Choosing moments to bound the energy of a C₁₁H₇ cation with two pentagons and one hexagon in the Hubbard model

The neutral parent is C₁₁H₇, with the SMILES [CH]1C=C2C=Cc3cccc1c32. Its 11 carbons, numbered in that order, have one π orbital each, and the 13 bonds are 1–2–…–11, 1–10, 3–11 and 6–11. The Hamiltonian is H = −t Σ hᵢⱼ + U Σ nᵢ↑nᵢ↓, where hᵢⱼ = Σσ (c†ᵢσ cⱼσ + h.c.) hops along a bond. Here t = 1 and U = 1, so energies are in units of t.

E₀ is the lowest energy of this finite lattice model with 10 π electrons. Which of 10 families of constraints raise a lower bound on it most cheaply?

Bounds are rounded outwards (lower ones down, upper ones up). Unless stated otherwise, gaps and percentages come from the printed numbers.

The Hückel levels are −2.492, −1.627, −1.618, −0.811, −0.618, −0.462, 0.618, 1.213, 1.618, 1.915 and 2.265, so 10 free electrons close a shell below a gap of 0.156, at a total of −14.33. With the interaction, the best determinant found, which breaks spin symmetry with |n↑ − n↓| up to 0.22, gives E₀ ≤ −12.0140, and a Lanczos vector of spin 0 over 213,444 determinants gives E₀ ≤ −12.1870. Their difference, 0.1730, serves as the correlation energy.

A ground state makes the matrix ⟨A†B⟩ positive semidefinite for A, B in any list of operators, and has ⟨A†(Σnᵢ − 10)⟩ = 0, so the least ⟨H⟩ under these conditions is a lower bound. The first list has 1, cᵢσ, nᵢ, nᵢ↑nᵢ↓, cᵢ↑cᵢ↓, the spins Sᵢ and their adjoints. Averaging over spin rotations and the symmetry (1↔5, 2↔4, 6↔10, 7↔9) leaves 227 unknown moments, and the bound is −14.3281. No state has the optimal moments found. They make atom 6 empty, single and double with probabilities p₀ = 0.000, p₁ = 1.000 and p₂ = 0.000, for which Cauchy–Schwarz limits √(⟨h₅₆⟩² + ⟨h₆₇⟩² + ⟨h₆,₁₁⟩²) to √(8p₁)(√p₀ + √p₂) = 0.00, yet they have √(0.712² + 1.239² + 1.226²) = 1.88.

At atom 3 the equations of motion are
  [c₃↑, H] = −c₂↑ − c₄↑ − c₁₁↑ + n₃↓c₃↑,
  [n₃↓c₃↑, H] = n₃↓c₃↑ − (n₃↓c₂↑ − S⁻₃c₂↓ + c†₂↓c₃↑c₃↓) − (n₃↓c₄↑ − S⁻₃c₄↓ + c†₄↓c₃↑c₃↓) − (n₃↓c₁₁↑ − S⁻₃c₁₁↓ + c†₁₁↓c₃↑c₃↓).
They suggest some of these 10 candidates, each taken together with adjoints, spin-rotated images and i ↔ j:
- Hubbard operators: nᵢ↓cᵢ↑ on the 11 atoms
- singlet pairs: cᵢ↑cⱼ↓ − cᵢ↓cⱼ↑ on the 13 bonds
- triplet pairs: cᵢ↑cⱼ↑ on the 13 bonds
- spin-dressed electrons: Sᶻᵢcⱼ↑ + S⁻ᵢcⱼ↓ on the 13 bonds
- charge-dressed electrons: nᵢcⱼ↑ on the 13 bonds
- spin twists: Sᵢ×Sⱼ on the 13 bonds
- assisted hops: Σσ (nᵢ,−σ − ½)c†ᵢσ cⱼσ on the 13 bonds
- distant spin dressings: Sᶻᵢcₖ↑ + S⁻ᵢcₖ↓ on the 19 pairs i, k two bonds apart
- distant hops: c†ᵢσ cₖσ′ on the 19 pairs i, k two bonds apart
- two-site density matrices: ρ ⪰ 0 on the 13 bonds

Each round tries every candidate left. The table gives the share of the remaining gap that it closes, and in brackets the moments that it adds. Of those that close at least 2% and a third of the round's largest share, the best per added moment is kept. A row ends when its family is kept. Nothing tried in round 6 reaches 2%, so we stop there. Figures for sets whose bounds aren't printed use unrounded values.

candidate | round 1 | round 2 | round 3 | round 4 | round 5 | round 6
Hubbard operators | 78% (89) | 71% (68)
singlet pairs | 28% (115) | 15% (101) | 0% (101) | 0% (101) | 0% (101) | 0% (90)
triplet pairs | 0% (42) | 0.2% (42) | 0% (42) | 0% (42) | 0% (42) | 0% (31)
spin-dressed electrons | 0% (293) | 33% (272) | 54% (390)
charge-dressed electrons | 36% (293) | 16% (272) | 11% (390) | 7% (634) | 4% (950)
spin twists | 0% (42) | 11% (42) | 0% (42) | 0.4% (42) | <0.1% (42) | 0% (42)
assisted hops | 30% (611) | 14% (590) | 0% (579) | 0% (579) | 0% (579) | <0.1% (511)
distant spin dressings | 0% (528) | 8% (528) | 39% (651) | 30% (1011)
distant hops | 0.4% (596) | 6% (596) | 0% (577) | 1% (527) | 0% (453) | 0% (414)
two-site density matrices | 26% (21)

round | added | moments | largest block | seconds for the kept set | E₀ ≥ | gap/correlation energy
1 | two-site density matrices | 248 | 14 | 0.3 | −13.7666 | 913%
2 | Hubbard operators | 316 | 14 | 0.3 | −12.6461 | 265%
3 | spin-dressed electrons | 706 | 28 | 0.9 | −12.3989 | 122%
4 | distant spin dressings | 1717 | 47 | 6.6 | −12.3352 | 86%
5 | charge-dressed electrons | 2667 | 61 | 23 | −12.3287 | 82%

The spin-dressed electrons work together with the two-site density matrices: they raise the bound by under 0.001 in round 1, but by 0.517 in round 2. Once the Hubbard operators are in, the gain from charge-dressed electrons falls from 0.254 to 0.052. Leaving one family out of the final set multiplies its gap by 1.00 (two-site density matrices), 5.2 (Hubbard operators), 1.73 (spin-dressed electrons), 1.40 (distant spin dressings) and 1.05 (charge-dressed electrons).

Here are some uncertified moments of the optima found, beside the symmetry-averaged trial state's. Spin correlations are left out where the energy needn't fix them yet.

moment | round 1 | round 2 | round 5 | trial state
⟨n₁⟩ | 0.733 | 0.852 | 0.815 | 0.693
⟨n₂⟩ | 0.930 | 0.910 | 0.911 | 0.981
⟨n₃⟩ | 0.897 | 0.911 | 0.895 | 0.779
⟨n₆⟩ | 0.975 | 0.950 | 0.963 | 1.004
⟨n₇⟩ | 0.956 | 0.891 | 0.901 | 0.996
⟨n₈⟩ | 1.010 | 0.944 | 0.974 | 0.986
⟨n₁₁⟩ | 0.904 | 0.939 | 0.953 | 0.886
⟨n₁↑n₁↓⟩ | 0.017 | 0.084 | 0.102 | 0.087
⟨n₂↑n₂↓⟩ | 0.060 | 0.126 | 0.155 | 0.209
⟨n₃↑n₃↓⟩ | 0.038 | 0.122 | 0.152 | 0.124
⟨n₆↑n₆↓⟩ | 0.043 | 0.163 | 0.193 | 0.224
⟨n₇↑n₇↓⟩ | 0.046 | 0.116 | 0.147 | 0.214
⟨n₈↑n₈↓⟩ | 0.076 | 0.155 | 0.192 | 0.208
⟨n₁₁↑n₁₁↓⟩ | 0.038 | 0.120 | 0.174 | 0.161
⟨h₁₂⟩ | 1.128 | 1.236 | 1.202 | 1.278
⟨h₁,₁₀⟩ | 0.926 | 0.931 | 0.909 | 0.719
⟨h₂₃⟩ | 1.236 | 1.096 | 1.141 | 1.203
⟨h₃,₁₁⟩ | 0.504 | 0.682 | 0.588 | 0.317
⟨h₆₇⟩ | 1.159 | 1.099 | 1.079 | 1.228
⟨h₆,₁₁⟩ | 1.120 | 1.042 | 1.108 | 1.199
⟨h₇₈⟩ | 1.304 | 1.264 | 1.287 | 1.290
⟨S₁·S₂⟩ | – | – | −0.184 | −0.182
⟨S₁·S₁₀⟩ | – | – | −0.116 | −0.055
⟨S₂·S₃⟩ | – | – | −0.171 | −0.163
⟨S₃·S₁₁⟩ | – | – | −0.029 | −0.016
⟨S₆·S₇⟩ | – | – | −0.135 | −0.172
⟨S₆·S₁₁⟩ | – | – | −0.150 | −0.167

With the multipliers checked in interval arithmetic, the families kept give −12.3287 ≤ E₀ ≤ −12.1870. For other values of U, here is the bracket with the first list and Hubbard operators, and the share of it that one more family closes.

U | 2 | 4 | 8 | 16
E₀ ≤ | −10.462 | −8.018 | −5.650 | −4.095
E₀ ≥ | −11.431 | −9.677 | −7.743 | −6.207
singlet pairs | 0% | 0% | 0% | 0%
triplet pairs | 0% | 0% | 0% | 0%
spin-dressed electrons | 51% | 46% | 43% | 45%
charge-dressed electrons | 10% | 8% | 9% | 21%
spin twists | 0% | 0% | 0% | 0%
assisted hops | 0% | 0.1% | 6% | 34%
distant spin dressings | 28% | 24% | 24% | 23%
distant hops | 0% | 0% | 0% | 0%
two-site density matrices | 1% | 2% | 15% | 41%